A donor with three different masses

The masses along x, y and z are 1, 1.25 and 2.5. In effective atomic units H = ½p_x² + 0.4p_y² + 0.2p_z² − 1/r. Enclose E, the second level with odd parity under x → −x, even parity under y → −y and even parity under z → −z, in the 3D continuum.

Bounds are rounded outwards (lower ones down, upper ones up). Gaps and percentages come from the printed numbers.

Lowering every inverse mass to 0.4 leaves a Coulomb level with n = 3, so E ≥ −1/(2·0.4·3²) ≥ −0.13889.

To prove E ≥ ε, show that H − ε has at most one negative eigenvalue. For a share t of the kinetic energy, write H − ε = [t(p² + λ²)/2 − 1/r] + W. The bracket is diagonal in the Sturmians, which are Coulomb functions with the common exponent λ and ⟨1/r⟩ = 1. Its entries are tλn − 1, with n = radial nodes + ℓ + 1, so only the first few are negative. W is a sum of squares ‖Xψ‖². Projecting each Xψ on a few Sturmians can only lower it, and leaves a finite matrix (Bazley–Fox).

Take t = 0.4, λ = 0.62 and ε = −0.07689, so that W = 0.3p_x² + 0.2p_y² + 0.00001. Drop the last term, which is positive. Let c₁ to c₈ be ψ's coefficients on (nℓ, abs(m)) = (2p, 1), (3p, 1), (4p, 1), (4f, 3), (4f, 1), (5p, 1), (5f, 3), (5f, 1). The bracket is nonnegative on all others, and on these it gives
  −0.504c₁² − 0.256c₂² − 0.008c₃² − 0.008c₄² − 0.008c₅² + 0.24c₆² + 0.24c₇² + 0.24c₈².
Projected on n ≤ 4, the term in p_x² adds
  0.21848(c₁ + (33/74)c₂ − (8√10/185)c₃ − (18/37)c₄ + 0.37683c₅ − (6√5/185)c₆ − (9√2/74)c₇ + (9√30/370)c₈)²
  + 0.24884(c₂ + (7√10/55)c₃ + (1/33)c₄ − (√15/165)c₅ − (4√5/55)c₆ − (3√2/11)c₇ + (3√30/55)c₈)²
  + 0.21305(c₃ + (√10/42)c₄ − (√6/42)c₅ + (√2/2)c₆ + (2√5/21)c₇ − (2√3/21)c₈)²
  + 0.10629(c₄ + (√2/4)c₇)²
  + 0.10629(c₅ + (√2/4)c₈)²
  + 0.093000(c₆)²
  + 0.093000(c₇)²
  + 0.093000(c₈)².
The term in p_y² adds
  0.047238(c₁ + (3/8)c₂ − (√10/10)c₃ + (3/2)c₄ + (√15/10)c₅ − (3√5/40)c₆ + (3√2/8)c₇ + (√30/40)c₈)²
  + 0.046500(c₂ − (√5/5)c₆ + √2 c₇ + (√30/15)c₈)².
The sum has the diagonal −0.238, 0.0894, 0.254, 0.258, 0.137, 0.458, 0.506, 0.385. Eliminating c₈ down to c₁ gives the pivots 0.385, 0.505, 0.452, 0.130, 0.239, 0.206, −0.0086, 0.731. With only one negative pivot, E ≥ −0.07689.

Now every square is projected on n ≤ N + 1 and ℓ ≤ max ℓ + 1. The upper bound is Rayleigh–Ritz's on n ≤ N, with its own λ, and both are checked in interval arithmetic.
N | max ℓ | functions | λ | t | lower | upper | gap/binding | seconds, given λ
3 | 2 | 2 | 0.6 | 0.39 | −0.0759 | −0.0661 | 0.14 | 0.05
4 | 3 | 5 | 0.6 | 0.39 | −0.0728 | −0.0672 | 0.080 | 0.07
6 | 5 | 14 | 0.6 | 0.39 | −0.07033 | −0.06968 | 0.0093 | 0.06
8 | 7 | 30 | 0.6 | 0.38 | −0.070061 | −0.069944 | 0.0017 | 0.07
11 | 10 | 70 | 0.8 | 0.21 | −0.0699861 | −0.0699763 | 1.4e-4 | 0.08
15 | 11 | 154 | 1 | 0.13 | −0.06997985 | −0.06997898 | 1.2e-5 | 0.2
21 | 13 | 336 | 1.2 | 0.097 | −0.069979172 | −0.069979100 | 1.0e-6 | 0.4
29 | 16 | 672 | 1.5 | 0.062 | −0.0699791133 | −0.0699791061 | 1.0e-7 | 1
The binding energy obeys 0.0699791061 ≤ −E ≤ 0.0699791133, and relative gaps use its lower end. The earlier lower bounds fall short of the best upper one by 98.5% (heaviest mass) and 9.9% (the worked projection).

At N = 15 and ε = −0.06997985, W = 0.435p_x² + 0.335p_y² + 0.135p_z² + 0.00497985. Without the term in p_x², the bound is −0.24; without p_y², the bound is −0.103; without p_z², the bound is −0.092.

Keeping only the lowest angular momenta, at N = 15 and the same λ, with t searched afresh:
max ℓ | its weight in ψ at N = 29 (uncertified) | lower | upper
1 | 0.9468 | −0.088 | −0.0661
3 | 0.0491 | −0.07098 | −0.06950
5 | 0.0038 | −0.070019 | −0.069942
7 | 2.1e-4 | −0.0699819 | −0.0699768
9 | 1.0e-5 | −0.06997994 | −0.06997888

The best Ritz function's moments (uncertified) are ⟨1/r⟩ ≈ 0.140, ⟨x²⟩ ≈ 67.9, ⟨y²⟩ ≈ 21.1, ⟨z²⟩ ≈ 21.7, ⟨p_x²⟩ ≈ 0.0830, ⟨p_y²⟩ ≈ 0.0334 and ⟨p_z²⟩ ≈ 0.0755.

Other levels, bounded the same way:
sector | level | lower | upper | level − E ≥ | ≤
even in x, even in y, even in z | 1 | −0.715848 | −0.715748 | −0.645869 | −0.645768
even in x, even in y, odd in z | 1 | −0.219996 | −0.219994 | −0.150017 | −0.150014
even in x, odd in y, even in z | 1 | −0.168795 | −0.168793 | −0.098816 | −0.098813
odd in x, even in y, even in z | 1 | −0.153657 | −0.153642 | −0.083678 | −0.083662

Varying the mass along z:
mass along z | binding at least | at most
0.75 | 0.054799 | 0.054801
1.75 | 0.064960 | 0.064962
2.5 | 0.069979 | 0.069980
3.5 | 0.075464 | 0.075467